Li₃He¹⁰⁺ as a chain of two pairs, lowest π state: a lower bound from the local energy, built term by term

An electron moves around these fixed nuclei, with positions (x, y, z) in bohr:
  1: charge 2 at (0, 0, −2.97)
  2: charge 3 at (0, 0, −1.57)
  3: charge 3 at (0, 0, 0.53)
  4: charge 3 at (0, 0, 1.93)
E is the lowest level that is odd in x. In atomic units, without the constant repulsion between the nuclei, H = −∇²/2 + V, where V is the sum over the nuclei of −(charge)/(distance from the nucleus). The lowest such state is χ = x times a positive function, as it has no nodes beyond those that its symmetry forces. Since ∇²χ = 0, ∇²(χf) = χΔf, where Δf = ∇²f + 2∇χ·∇f/χ.
A variational calculation with many Gaussians gives E ≈ −4.772 (computed). The task is to prove a lower bound without a basis set.

Terms that are alike share a coefficient, and are written as sums:
  Σ is over all the nuclei
  Σ_A is over nucleus 1
  Σ_B is over nucleus 2
  Σ_C is over nucleus 3
  Σ_D is over nucleus 4
  Σ_K is over the pair (1, 2), 1.4 apart
  Σ_L is over the pair (3, 4), 1.4 apart
  Σ_M is over the pair (2, 3), 2.1 apart
Inside a sum, a is the electron's distance from the first nucleus and b from the second. So |∇a| = 1 and Δa = 4/a, and c = ∇a·∇b is the cosine of the angle between the directions to the two nuclei. Also r² = x² + y² + z².

The local energy of φ = χ exp(−S) is
  W = Hφ/φ = V + ΔS/2 − |∇S|²/2.
For any state ψ of this symmetry, integration by parts gives ⟨ψ|H − W|ψ⟩ = ∫|∇ψ − ψ∇φ/φ|²/2 ≥ 0, so E ≥ inf W (Barta's inequality). Here S must be finite inside the region. It may have cusps, but no kink across a surface, which would add a delta function to W. W is concave in the coefficients of S, so optimizing them is a convex problem with one constraint for each configuration, and only a few constraints are active. Adding a multiple of f to S changes W at the rate Δf/2 − ∇S·∇f. It can raise the best bound by at most its coefficient times the sum of these rates, weighted by the active constraints' Lagrange multipliers. Limits are for ε → 0⁺. Where W diverges, the constraint is that its leading coefficient is not negative, and the rates are those of that coefficient. The rates use the printed coefficients. Multipliers and optimized values are only computed. The multipliers add up to 1, apart from those where W diverges, and negligible ones are left out. “Proved” means that W ≥ the bound was verified for all configurations by interval arithmetic on boxes, with 1/r as a coordinate far away, and with each pole bounded through its coefficient. Proved bounds are rounded down, and the gaps and their percentages come from the bounds and E as printed.

Start with S = α Σ_A(a) + β Σ_B(a) + γ Σ_C(a) + δ Σ_D(a), a product of orbitals on all the nuclei. W's poles at the nuclei must not be negative, so α ≥ 1, β ≥ 3/2, γ ≥ 3/2 and δ ≥ 3/2. But far away all the ∇a are parallel, so |∇S|² tends to at least 121/4, and the best bound is only −121/8. S needs each cusp only near its own nucleus.

Each new term comes from a scan of simple ones, with additive constants sized from the variational calculation. Every candidate in turn is added, with all the coefficients roughly optimized, and one is picked by how close its bound comes to the computed E, with a penalty for a long formula. The other candidates shown are sampled afterwards, favouring those that gain, but leaving out any that beat it or nearly tie. Pairs of the candidates shown are tried too, though some may be skipped. A pair is kept only if it looks clearly better than those tried that include the term picked and have no tiny coefficient. The search also tries dropping a term that it added earlier, or changing any additive constant in it. These tries are reported only when they are adopted.

Round 1. About 350 candidates are tried for a term ηf, including these:
  f = ln(Σ_A(exp(−3a)) + Σ_B(exp(−3a)) + 2 Σ_C(exp(−3a)) + Σ_D(exp(−3a))).
  f = ln(Σ(1/(5 + a))), for which, with m for the sum, ∇m = Σ((−1/(5 + a)²)∇a), Δm = Σ(2/(5 + a)³ − 4/(a(5 + a)²)) and Δf = Δm/m − |∇m|²/m².
  f = ln(Σ_A(exp(−1.2a)) + Σ_B(exp(−1.2a)) + 2 Σ_C(exp(−1.2a)) + Σ_D(exp(−1.2a))).
  f = Σ_M(ab/(0.3 + a + b)), Δf = Σ_M(4a/(b(0.3 + a + b)) + 4b/(a(0.3 + a + b)) + 2c/(0.3 + a + b) − 2a(3 + c)/(0.3 + a + b)² − 2b(3 + c)/(0.3 + a + b)² + 4ab(1 + c)/(0.3 + a + b)³).
  f = Σ_C(ln(3 + a)), Δf = Σ_C(4/(a(3 + a)) − 1/(3 + a)²).
With all the coefficients optimized again:
  f | best η | bound
  ln(Σ_A(exp(−3a)) + Σ_B(exp(−3a)) + 2 Σ_C(exp(−3a)) + Σ_D(exp(−3a))) | −0.49 | −5.28
  ln(Σ(1/(5 + a))) | −29 | −5.10
  ln(Σ_A(exp(−1.2a)) + Σ_B(exp(−1.2a)) + 2 Σ_C(exp(−1.2a)) + Σ_D(exp(−1.2a))) | −1.5 | −4.84
  Σ_M(ab/(0.3 + a + b)) | 2.2 | −6.67
  Σ_C(ln(3 + a)) | 28 | −5.49
Keep ln(Σ_A(exp(−1.2a)) + Σ_B(exp(−1.2a)) + 2 Σ_C(exp(−1.2a)) + Σ_D(exp(−1.2a))), so that S = α Σ_A(a) + β Σ_B(a) + γ Σ_C(a) + δ Σ_D(a) + η ln(Σ_A(exp(−1.2a)) + Σ_B(exp(−1.2a)) + 2 Σ_C(exp(−1.2a)) + Σ_D(exp(−1.2a))).
With η = −1.5, δ = 0.55, γ = −0.07, β = 0.3 and α = 0.12, E ≥ −4.843 is proved, which leaves a gap of 0.071 to the computed E.
At the optimum, the active constraints are:
  (1) (1.04, 0, 0.84), 1.1 from nucleus 3: multiplier 0.88
  (2) (0.62, 0, −1.74), 0.64 from nucleus 2: multiplier 0.12
  (3) (ε, 0, 0.53), on nucleus 3: εW → 2γ − 2.1η − 3 (to three digits), multiplier 0.069

Round 2. About 340 candidates are tried for a term ζf, including these:
  f = Σ_D(ln(1 + a)), Δf = Σ_D(4/(a(1 + a)) − 1/(1 + a)²).
  f = ln(30 Σ_A(exp(−1.2a)) + Σ_B(exp(−1.2a)) + Σ_C(exp(−1.2a)) + Σ_D(exp(−1.2a))).
  f = Σ_K((a − b)⁴), Δf = Σ_K(16(a − b)³/a − 16(a − b)³/b + 24(1 − c)(a − b)²).
  f = Σ_D(ln(0.3 + a²)), Δf = Σ_D(10/(0.3 + a²) − 4a²/(0.3 + a²)²).
  f = Σ_L(a/(3 + b)), Δf = Σ_L(4/(a(3 + b)) − 4a/(b(3 + b)²) − 2c/(3 + b)² + 2a/(3 + b)³).
  f = ln(Σ(exp(−2a))), for which, with m for the sum, ∇m = Σ((−2 exp(−2a))∇a), Δm = Σ((4 − 8/a) exp(−2a)) and Δf = Δm/m − |∇m|²/m².
With all the coefficients optimized again:
  f | rates at (1), (2), (3) | weighted sum | best ζ | bound
  Σ_D(ln(1 + a)) | −0.054, −0.099, 0 | −0.059 | −0.54 | −4.814
  ln(30 Σ_A(exp(−1.2a)) + Σ_B(exp(−1.2a)) + Σ_C(exp(−1.2a)) + Σ_D(exp(−1.2a))) | 0.50, −1.4, −1.4 | 0.18 | 0.066 | −4.835
  Σ_K((a − b)⁴) | 0.24, 5.1, 0 | 0.82 | 0.014 | −4.831
  Σ_D(ln(0.3 + a²)) | −0.22, −0.26, 0 | −0.22 | −0.14 | −4.815
  Σ_L(a/(3 + b)) | −0.044, −0.026, 0.45 | −0.011 | −0.95 | −4.833
  ln(Σ(exp(−2a))) | 0.67, −1.9, −3.7 | 0.11 | 0.043 | −4.838
Keep Σ_D(ln(1 + a)), so that S = α Σ_A(a) + β Σ_B(a) + γ Σ_C(a) + δ Σ_D(a) + η ln(Σ_A(exp(−1.2a)) + Σ_B(exp(−1.2a)) + 2 Σ_C(exp(−1.2a)) + Σ_D(exp(−1.2a))) + ζ Σ_D(ln(1 + a)).
With ζ = −0.5, η = −1.53, δ = 0.75, γ = −0.109, β = 0.2 and α = 0.26, E ≥ −4.817 is proved, which leaves a gap of 0.045.
At the optimum, the active constraints are:
  (1) (1.4, 0, −0.1), 1.5 from nucleus 3: multiplier 0.55
  (2) (0.76, 0, 1.05), 0.92 from nucleus 3: multiplier 0.43
  (3) (0, 0, −1.8), 0.23 from nucleus 2: multiplier 0.02
  (4) (ε, 0, 0.53), on nucleus 3: εW → 2γ − 2.1η − 3 (to three digits), multiplier 0.095

Round 3. About 330 candidates are tried for a term κf, including these:
  f = Σ_K((a − b)²/(a + b)²), Δf = Σ_K(8(a − b)/(a(a + b)²) − 8(a − b)/(b(a + b)²) + 4(1 − c)/(a + b)² − 8(a − b)²/(a(a + b)³) − 8(a − b)²/(b(a + b)³) + 12(1 + c)(a − b)²/(a + b)⁴).
  f = Σ_L((a − b)²), Δf = Σ_L(20 − 8a/b − 8b/a − 4c).
  f = ln(Σ_A(exp(−3a)) + 0.03 Σ_B(exp(−3a)) + Σ_C(exp(−3a)) + Σ_D(exp(−3a))).
  f = Σ_K(1/(a² + b²)), Δf = Σ_K(−20/(a² + b²)² + 8a²/(a² + b²)³ + 8b²/(a² + b²)³ + 16abc/(a² + b²)³).
  f = Σ_M(ab/(3 + a + b)), Δf = Σ_M(4a/(b(3 + a + b)) + 4b/(a(3 + a + b)) + 2c/(3 + a + b) − 2a(3 + c)/(3 + a + b)² − 2b(3 + c)/(3 + a + b)² + 4ab(1 + c)/(3 + a + b)³).
  f = Σ_B(ln(0.3 + a)), Δf = Σ_B(4/(a(0.3 + a)) − 1/(0.3 + a)²).
  f = Σ_D(1/(0.3 + a²)), Δf = Σ_D(8a²/(0.3 + a²)³ − 10/(0.3 + a²)²).
With all the coefficients optimized again:
  f | rates at (1), (2), (3), (4) | weighted sum | best κ | bound
  Σ_K((a − b)²/(a + b)²) | 0.042, 0.010, −8.4, 0 | −0.14 | no gain (meaning under about 1% of what is left to gain)
  Σ_L((a − b)²) | 0.32, 2.0, −0.90, −5.6 | 0.49 | 0.012 | −4.810
  ln(Σ_A(exp(−3a)) + 0.03 Σ_B(exp(−3a)) + Σ_C(exp(−3a)) + Σ_D(exp(−3a))) | 2.2, −0.13, −9.2, −5.9 | 0.41 | 0.034 | −4.802
  Σ_K(1/(a² + b²)) | 0.024, 0.015, −5.1, 0 | −0.082 | −0.027 | −4.814
  Σ_M(ab/(3 + a + b)) | −0.21, 0.16, 2.9, 0.82 | 0.089 | 0.36 | −4.800
  Σ_B(ln(0.3 + a)) | −0.13, −0.11, 12, 0 | 0.12 | 0.017 | −4.814
  Σ_D(1/(0.3 + a²)) | 0.15, 0.054, 0.051, 0 | 0.11 | 0.019 | −4.812
Keep Σ_M(ab/(3 + a + b)), so that S = α Σ_A(a) + β Σ_B(a) + γ Σ_C(a) + δ Σ_D(a) + η ln(Σ_A(exp(−1.2a)) + Σ_B(exp(−1.2a)) + 2 Σ_C(exp(−1.2a)) + Σ_D(exp(−1.2a))) + ζ Σ_D(ln(1 + a)) + κ Σ_M(ab/(3 + a + b)).
With κ = 0.36, ζ = −0.45, η = −1.4, δ = 0.742, γ = −0.118, β = 0.24 and α = 0.189, E ≥ −4.801 is proved, which leaves a gap of 0.029.
At the optimum, the active constraints are:
  (1) (0.94, 0, 1.03), 1.1 from nucleus 3: multiplier 0.582
  (2) (0.9, 0, −1.6), 0.90 from nucleus 2: multiplier 0.23
  (3) (0.5, 0, −0.1), 0.80 from nucleus 3: multiplier 0.12
  (4) (0, 0, −5.1), 2.1 from nucleus 1: multiplier 0.06
  (5) (0, 0, 0.38), 0.15 from nucleus 3: multiplier 0.008

Round 4. About 330 candidates are tried for a term νf, including these:
  f = ln(Σ_A(exp(−0.8a)) + Σ_B(exp(−0.8a)) + Σ_C(exp(−0.8a)) + 10 Σ_D(exp(−0.8a))).
  f = Σ_M((a − b)²/(a + b)²), Δf = Σ_M(8(a − b)/(a(a + b)²) − 8(a − b)/(b(a + b)²) + 4(1 − c)/(a + b)² − 8(a − b)²/(a(a + b)³) − 8(a − b)²/(b(a + b)³) + 12(1 + c)(a − b)²/(a + b)⁴).
  f = Σ_D(1/(1 + a²)), Δf = Σ_D(8a²/(1 + a²)³ − 10/(1 + a²)²).
  f = Σ_B(ln(1 + a²)), Δf = Σ_B(10/(1 + a²) − 4a²/(1 + a²)²).
  f = Σ_M(ln(a² + b²)), Δf = Σ_M(20/(a² + b²) − 4a²/(a² + b²)² − 4b²/(a² + b²)² − 8abc/(a² + b²)²).
With all the coefficients optimized again:
  f | rates at (1), (2), (3), (4), (5) | weighted sum | best ν | bound
  ln(Σ_A(exp(−0.8a)) + Σ_B(exp(−0.8a)) + Σ_C(exp(−0.8a)) + 10 Σ_D(exp(−0.8a))) | −0.23, 0.13, −0.088, 1.7, −1.9 | −0.028 | −0.086 | −4.7985
  Σ_M((a − b)²/(a + b)²) | 0.132, 0.0915, 0.560, 0.0518, −16.5 | 0.036 | no gain
  Σ_D(1/(1 + a²)) | 0.052, 0.026, 0.11, 0.015, 0.25 | 0.052 | 0.12 | −4.7946
  Σ_B(ln(1 + a²)) | −0.275, 0.404, 1.51, −1.26, 2.03 | 0.055 | 0.042 | −4.7987
  Σ_M(ln(a² + b²)) | −0.292, −0.202, 2.66, −1.04, 3.70 | 0.070 | no gain
Keep Σ_D(1/(1 + a²)), so that S = α Σ_A(a) + β Σ_B(a) + γ Σ_C(a) + δ Σ_D(a) + η ln(Σ_A(exp(−1.2a)) + Σ_B(exp(−1.2a)) + 2 Σ_C(exp(−1.2a)) + Σ_D(exp(−1.2a))) + ζ Σ_D(ln(1 + a)) + κ Σ_M(ab/(3 + a + b)) + ν Σ_D(1/(1 + a²)).
With ν = 0.12, κ = 0.35, ζ = −0.29, η = −1.41, δ = 0.716, γ = −0.125, β = 0.225 and α = 0.215, E ≥ −4.796 is proved, which leaves a gap of 0.024.
At the optimum, the active constraints are:
  (1) (1, 0, −1.5), 1.0 from nucleus 2: multiplier 0.358
  (2) (0.79, 0, 1.16), 1.0 from nucleus 3: multiplier 0.34
  (3) (0.73, 0, −0.14), 0.99 from nucleus 3: multiplier 0.2
  (4) (0, 0, 3.8), 1.9 from nucleus 4: multiplier 0.09
  (5) (0, 0, −5.2), 2.2 from nucleus 1: multiplier 0.006
  (6) (0, 0, 0.43), 0.10 from nucleus 3: multiplier 0.006

Round 5. About 330 candidates are tried for a term τf, including these:
  f = z²/(0.3 + r²)², Δf = 2/(0.3 + r²)² − 36z²/(0.3 + r²)³ + 24r²z²/(0.3 + r²)⁴.
  f = Σ_L(a/(a + b)), Δf = Σ_L(4/(a(a + b)) − 2(3 + c)/(a + b)² − 4a/(b(a + b)²) + 4a(1 + c)/(a + b)³).
  f = Σ_L(1/(3 + ab)), Δf = Σ_L(−4a/(b(3 + ab)²) − 4b/(a(3 + ab)²) − 2c/(3 + ab)² + 2a²/(3 + ab)³ + 2b²/(3 + ab)³ + 4abc/(3 + ab)³).
  f = ln(Σ(exp(−3a))), for which, with m for the sum, ∇m = Σ((−3 exp(−3a))∇a), Δm = Σ((9 − 12/a) exp(−3a)) and Δf = Δm/m − |∇m|²/m².
  f = z²/(3 + r²)², Δf = 2/(3 + r²)² − 36z²/(3 + r²)³ + 24r²z²/(3 + r²)⁴.
  f = Σ_K(ab/(0.3 + a + b)), Δf = Σ_K(4a/(b(0.3 + a + b)) + 4b/(a(0.3 + a + b)) + 2c/(0.3 + a + b) − 2a(3 + c)/(0.3 + a + b)² − 2b(3 + c)/(0.3 + a + b)² + 4ab(1 + c)/(0.3 + a + b)³).
One more from the sample is left out, because its weighted sum of rates is unreliable.
With all the coefficients optimized again:
  f | rates at (1), (2), (3), (4), (5), (6) | weighted sum | best τ | bound
  z²/(0.3 + r²)² | 0.13, −0.0045, 0.92, 0.069, 0.032, −16 | 0.14 | no gain
  Σ_L(a/(a + b)) | −0.021, −0.15, 0.057, 0.078, −0.020, 10 | 0.020 | 0.037 | −4.7944
  Σ_L(1/(3 + ab)) | 0.031, −0.046, 0.0073, 0.14, 0.018, −2.8 | −0.0072 | −0.22 | −4.7937
  ln(Σ(exp(−3a))) | −0.087, 0.23, −0.31, 5.1, 5.9, −54 | 0.16 | no gain
  z²/(3 + r²)² | −0.022, −0.066, 0.058, 0.027, 0.020, 0.12 | −0.015 | −0.094 | −4.7939
  Σ_K(ab/(0.3 + a + b)) | 0.035, −0.16, 0.62, −1.2, −1.1, 1.3 | −0.025 | −0.24 | −4.7907
Keep Σ_K(ab/(0.3 + a + b)), so that S = α Σ_A(a) + β Σ_B(a) + γ Σ_C(a) + δ Σ_D(a) + η ln(Σ_A(exp(−1.2a)) + Σ_B(exp(−1.2a)) + 2 Σ_C(exp(−1.2a)) + Σ_D(exp(−1.2a))) + ζ Σ_D(ln(1 + a)) + κ Σ_M(ab/(3 + a + b)) + ν Σ_D(1/(1 + a²)) + τ Σ_K(ab/(0.3 + a + b)).
With τ = −0.2, ν = 0.126, κ = 0.34, ζ = −0.25, η = −1.38, δ = 0.701, γ = −0.09, β = 0.323 and α = 0.218, E ≥ −4.7914 is proved, which leaves a gap of 0.019.

So far, S = 0.218 Σ_A(a) + 0.323 Σ_B(a) − 0.09 Σ_C(a) + 0.701 Σ_D(a) − 1.38 ln(Σ_A(exp(−1.2a)) + Σ_B(exp(−1.2a)) + 2 Σ_C(exp(−1.2a)) + Σ_D(exp(−1.2a))) − 0.25 Σ_D(ln(1 + a)) + 0.34 Σ_M(ab/(3 + a + b)) + 0.126 Σ_D(1/(1 + a²)) − 0.2 Σ_K(ab/(0.3 + a + b))
gives E ≥ −4.7914. The gap is 0.41% of the binding energy, −E.

The search went further. Those steps are left out, as each gained little or was not proved, but they did lead to a better bound. The best one proved is E ≥ −4.7892, which leaves a gap of 0.017, and comes from
  S = 0.223 Σ_A(a) + 0.38 Σ_B(a) − 0.088 Σ_C(a) + 0.7 Σ_D(a) − 1.37 ln(Σ_A(exp(−1.2a)) + Σ_B(exp(−1.2a)) + 2 Σ_C(exp(−1.2a)) + Σ_D(exp(−1.2a))) − 0.21 Σ_D(ln(1 + a)) + 0.31 Σ_M(ab/(3 + a + b)) + 0.14 Σ_D(1/(1 + a²)) − 0.3 Σ_K(ab/(0.3 + a + b)) − 0.007 Σ_M(1/(0.3 + ab)).